How much frustration a ferromagnet on a modulated triangular lattice survives, J = (−1, J₂, −0.25, −1)

Spins 1/2 sit on an infinite triangular lattice with a periodic pattern of couplings. Its 2D cell has three sites (A, B1, B2), and A(1,0) is A shifted by (1,0) cells. Each cell's nine bonds form four symmetry classes:
class 1, J₁ = −1: A–A(1,0) (making chains)
class 2, J₂ > 0: B1–B1(1,0), B2–B2(1,0) (making chains)
class 3, J₃ = −0.25: A–B1, A–B1(−1,0), A–B2, A–B2(1,0) (making one-dimensional strands)
class 4, J₄ = −1: B1–B2(0,1), B1–B2(1,1) (making chains)
H = Σ J Sᵢ·Sⱼ counts each bond once, with ħ = 1. Bound J₂*, the largest J₂ at which the fully polarized state is a ground state.

Bounds, including the single magnon's threshold, are rounded outwards (lower ones down, upper ones up), and a tiny safety margin can shift even round values. Gaps and percentages come from the printed bounds, but the figure after “at least” is the exact difference, rounded down.

Let p₁, p₂, p₃, p₄ average the singlet projector Π = 1/4 − S·S by class. A cell's energy exceeds the polarized state's by p₁ − 2J₂p₂ + p₃ + 2p₄. Three spins obey aΠ₁₂ + bΠ₂₃ ≥ Π₁₃/(1/a + 1/b) for a, b > 0, like conductances in series. The path B1–B2(1,1)–B1(1,0) spans a class-2 bond. Sharing each ferromagnetic coupling among that path's symmetry copies gives 1/2 to each of its two class-4 bonds. So J₂* ≥ 1/(2 × 2) = 1/4.

To test a magnon, tilt the spins by small angles proportional to u = 0, 1, 0 on A, B1, B2, changing sign with each step along the first axis. A bond's Π is then proportional to (Δu)², and by class Σ(Δu)² is 0, 4, 2 × 1² = 2 and 2 × 1² = 2. So J₂* ≤ (0.25 × 2 + 2)/4 = 5/8 = 0.625.

Each of these optimized states lies below the polarized one for J₂ over its entry, by interval arithmetic.
state | J₂* ≤
one magnon, with Bloch phases (111°, 55°) per cell | 0.488
two magnons over 3000 nearby relative positions, with Bloch phases (0°, 0°) per cell | 0.451
three magnons over 9000 nearby relative positions, with Bloch phases (0°, 0°) per cell | 0.458
four magnons over 12000 nearby relative positions, with Bloch phases (0°, 180°) per cell | 0.457
18 unentangled spins, repeated by (3,0) (1,−2), with p₂ = 0.10 | 0.503
one 14-site and one 7-site cluster, repeated by (4,−1) (3,1), with p₂ = 0.47 | 0.463
one 12-site and one 6-site cluster joined by one 4-site and one 2-site gate, repeated by (4,−1) (2,1), with p₂ = 0.54 | 0.468

Spread the coefficients of p₁ − 2J₂p₂ + p₃ + 2p₄ over a cluster to make an operator W, perhaps with added terms whose weights cancel over equivalent places. If W ≥ 0, then summing its symmetry copies shows that no state lies below the polarized one, so J₂* ≥ J₂. Here are six of 50 clusters tried with tuned weights, each the best trade-off of bound and simplicity in its size range, except V, picked as a weaker contrast:
I, B1 with its six neighbours: B1, A, A(1,0), B1(1,0), B1(−1,0), B2(0,1), B2(1,1)
II, B1 with its six neighbours and two further sites: B1, A, A(1,0), B1(1,0), B1(−1,0), B2(0,1), B2(1,1), B2(−1,1), B2(2,1)
III, B1 with its six neighbours and four further sites: B1, A, A(1,0), B1(1,0), B1(−1,0), B2(0,1), B2(1,1), B2(−1,1), B2(2,1), A(1,1), A(−1,1)
IV, B1 with its six neighbours and six further sites: B1, A, A(1,0), B1(1,0), B1(−1,0), B2(0,1), B2(1,1), A(−1,0), A(2,0), B2(−1,1), B2(2,1), B1(2,0), B1(−2,0)
V, A with its six neighbours and six further sites: A, A(1,0), A(−1,0), B1, B2, B1(−1,0), B2(1,0), B1(0,−1), B2(0,1), B1(1,0), B2(−1,0), B1(−2,0), B2(2,0)
VI, B1 with its six neighbours and seven further sites: B1, B2(0,1), B2(1,1), A(0,1), B1(1,0), B1(−1,0), A, A(1,0), A(−1,0), A(2,0), B2(−1,1), B2(2,1), B1(2,0), B1(−2,0)
The table has the best J₂ at which a search by Newton's method certified each, to 0.001, with the number of free weights in brackets.
cluster | sites | equal weights | tuned weights | added pair terms | added four-site terms | gap relative to 0.451 | seconds
I | 7 | 0.362 | 0.416 (3) | none free | 0.417 (4) | 7.5% | 0.2
II | 9 | 0.393 | 0.423 (5) | 0.428 (8) | 0.434 (40) | 3.8% | 1
III | 11 | 0.370 | 0.424 (7) | 0.431 (14) | not run | 4.4% | 2
IV | 13 | 0.398 | 0.436 (10) | 0.440 (23) | not run | 2.4% | 5
V | 13 | 0.159 | 0.374 (3) | 0.374 (6) | not run | 17% | 2
VI | 14 | 0.391 | 0.437 (11) | 0.440 (28) | not run | 2.4% | 10

At J₂ = 0.43, number the sites of IV from 1 to 13 and share out these weights evenly:
Π, class 1, total 1: 0.42 over 2–3; 0.58 over 2–8, 3–9
Π, class 2, total −0.86: −0.42 over 1–4, 1–5; −0.16 over 4–12, 5–13; −0.13 over 6–7; −0.15 over 6–10, 7–11
Π, class 3, total 1: 0.33 over 1–2, 1–3; 0.34 over 2–5, 3–4; 0.16 over 4–9, 5–8; 0.17 over 8–13, 9–12
Π, class 4, total 2: 0.84 over 1–6, 1–7; 0.67 over 4–7, 5–6; 0.37 over 4–11, 5–10; 0.12 over 10–13, 11–12
Interval Cholesky factorization proves W ≥ 0.0033 outside the polarized multiplet, where it vanishes, so J₂* ≥ 0.43. The table's 0.436 comes from a separate certificate at that J₂, with the weights tuned to seven decimals.

The best lower bound is the table's entry for IV with added pair terms, whose certificate isn't printed. So 0.440 ≤ J₂* ≤ 0.451. Cluster IV closes 95% of the distance from 0.25 to 0.451. The softest single magnon found would put the threshold at 0.488, which the state of two magnons proves too high by at least 0.036.